Temple's inequality for the transverse-field Ising model on an open chain of four sites

The bonds ⟨ij⟩ are 1–2, 2–3, 3–4. With Pauli matrices, H = Σ J ZᵢZⱼ − Σ h Xᵢ. Enclose the lowest eigenvalue E₀ for
  (a) J = −2 on 2–3 and 1 elsewhere; h = 2 on sites 1, 4 and 1 elsewhere
  (b) J = −2; h = 1

Bounds on energies and overlaps are rounded outwards (lower ones down, upper ones up). Percentages come from the rounded numbers as printed.

(a) No off-diagonal element is positive, so by Perron–Frobenius some ground state is nonnegative and has every symmetry. Up to the site permutation (1 4)(2 3), and flipping all spins, the amplitudes (with their weights) are ψ₁ on ↑↑↑↑ (2), ψ₂ on ↓↑↑↑ (4), ψ₃ on ↑↓↑↑ (4), ψ₄ on ↓↓↑↑ (2), ψ₅ on ↓↑↓↑ (2), ψ₆ on ↓↑↑↓ (2). The weight w counts the configurations that share an amplitude. H is symmetric for the squared norm Σ wψ², and ⟨H⟩ = Σ wψ(Hψ)/Σ wψ². On the amplitudes, H acts as
  (Hψ)₁ = −4ψ₂ − 2ψ₃
  (Hψ)₂ = −2ψ₁ − 2ψ₂ − ψ₄ − ψ₅ − 2ψ₆
  (Hψ)₃ = −ψ₁ + 2ψ₃ − 2ψ₄ − 2ψ₅ − ψ₆
  (Hψ)₄ = −2ψ₂ − 4ψ₃ + 4ψ₄
  (Hψ)₅ = −2ψ₂ − 4ψ₃
  (Hψ)₆ = −4ψ₂ − 2ψ₃ − 4ψ₆

Delete row and column 2. What is left maps (1, 2, 1, 2, 5) to (−4, −8, −4, −8, −24), so none of its levels is below the smallest entry-by-entry ratio of the second vector to the first (Barta). By interlacing, the second level of these equations is at least β = −24/5. Then ⟨(H − E₀)(H − β)⟩ ≥ 0 gives E₀ ≥ ⟨H⟩ − σ²/(β − ⟨H⟩), for a state of variance σ² with ⟨H⟩ < β (Temple), while E₀ ≤ ⟨H⟩.

ψ = (2, 3, 1, 1, 1, 4) has Hψ = (−14, −20, −8, −6, −10, −30), and
  ⟨ψ|ψ⟩ = 8 + 36 + 4 + 2 + 2 + 32 = 84
  ⟨ψ|Hψ⟩ = −56 − 240 − 32 − 12 − 20 − 240 = −600
  ⟨Hψ|Hψ⟩ = 392 + 1600 + 256 + 72 + 200 + 1800 = 4320
So ⟨H⟩ = −600/84 = −50/7 ≤ −7.1428 and σ² = 4320/84 − (600/84)² ≈ 0.4082. In terms of the three sums, Temple's bound is (β⟨ψ|Hψ⟩ − ⟨Hψ|Hψ⟩)/(β⟨ψ|ψ⟩ − ⟨ψ|Hψ⟩), so E₀ ≥ [−(24/5)·(−600) − 4320]/[−(24/5)·84 + 600] = −300/41 ≥ −7.3171.

ψ = (6, 9, 4, 3, 5, 14) has Hψ = (−44, −66, −28, −22, −34, −100), and
  ⟨ψ|ψ⟩ = 72 + 324 + 64 + 18 + 50 + 392 = 920
  ⟨ψ|Hψ⟩ = −528 − 2376 − 448 − 132 − 340 − 2800 = −6624
  ⟨Hψ|Hψ⟩ = 3872 + 17424 + 3136 + 968 + 2312 + 20000 = 47712
So ⟨H⟩ = −6624/920 = −36/5 = −7.2 and σ² = 47712/920 − (6624/920)² ≈ 0.0209. Then E₀ ≥ [−(24/5)·(−6624) − 47712]/[−(24/5)·920 + 6624] = −829/115 ≥ −7.2087. This state's squared overlap with the ground state is at least (β − ⟨H⟩)/(β − E₀) (Eckart), and so by the lower bound at least 0.996.

Hence −7.2087 ≤ E₀ ≤ −7.2, a gap of 0.27% of the trial energy's depth below the best unsymmetrized configuration (at −4). Numerically (uncertified) E₀ ≈ −7.20336, so the lower bound has 61% of the slack.

(b) Now
  (Hψ)₁ = −6ψ₁ − 2ψ₂ − 2ψ₃
  (Hψ)₂ = −ψ₁ − 2ψ₂ − ψ₄ − ψ₅ − ψ₆
  (Hψ)₃ = −ψ₁ + 2ψ₃ − ψ₄ − ψ₅ − ψ₆
  (Hψ)₄ = −2ψ₂ − 2ψ₃ − 2ψ₄
  (Hψ)₅ = −2ψ₂ − 2ψ₃ + 6ψ₅
  (Hψ)₆ = −2ψ₂ − 2ψ₃ + 2ψ₆

Delete row and column 1. What is left maps (4, 2, 5, 2, 2) to (−17, −5, −22, 0, −8), so β = −22/5.

ψ = (4, 1, 1, 1, 0, 0) has Hψ = (−28, −7, −3, −6, −4, −4), and
  ⟨ψ|ψ⟩ = 32 + 4 + 4 + 2 = 42
  ⟨ψ|Hψ⟩ = −224 − 28 − 12 − 12 = −276
  ⟨Hψ|Hψ⟩ = 1568 + 196 + 36 + 72 + 32 + 32 = 1936
So ⟨H⟩ = −276/42 = −46/7 ≤ −6.5714 and σ² = 1936/42 − (276/42)² ≈ 2.9116. Then E₀ ≥ [−(22/5)·(−276) − 1936]/[−(22/5)·42 + 276] = −451/57 ≥ −7.9123.

ψ = (14, 4, 2, 2, 1, 1) has Hψ = (−96, −26, −14, −16, −6, −10), and
  ⟨ψ|ψ⟩ = 392 + 64 + 16 + 8 + 2 + 2 = 484
  ⟨ψ|Hψ⟩ = −2688 − 416 − 112 − 64 − 12 − 20 = −3312
  ⟨Hψ|Hψ⟩ = 18432 + 2704 + 784 + 512 + 72 + 200 = 22704
So ⟨H⟩ = −3312/484 = −828/121 ≤ −6.8429 and σ² = 22704/484 − (3312/484)² ≈ 0.0828. Then E₀ ≥ [−(22/5)·(−3312) − 22704]/[−(22/5)·484 + 3312] = −5082/739 ≥ −6.8769. This state's squared overlap with the ground state is at least 0.986.

Hence −6.8769 ≤ E₀ ≤ −6.8429, a gap of 4.0% of the trial energy's depth below the best unsymmetrized configuration (at −6). Numerically E₀ ≈ −6.8541, so the lower bound has 67% of the slack.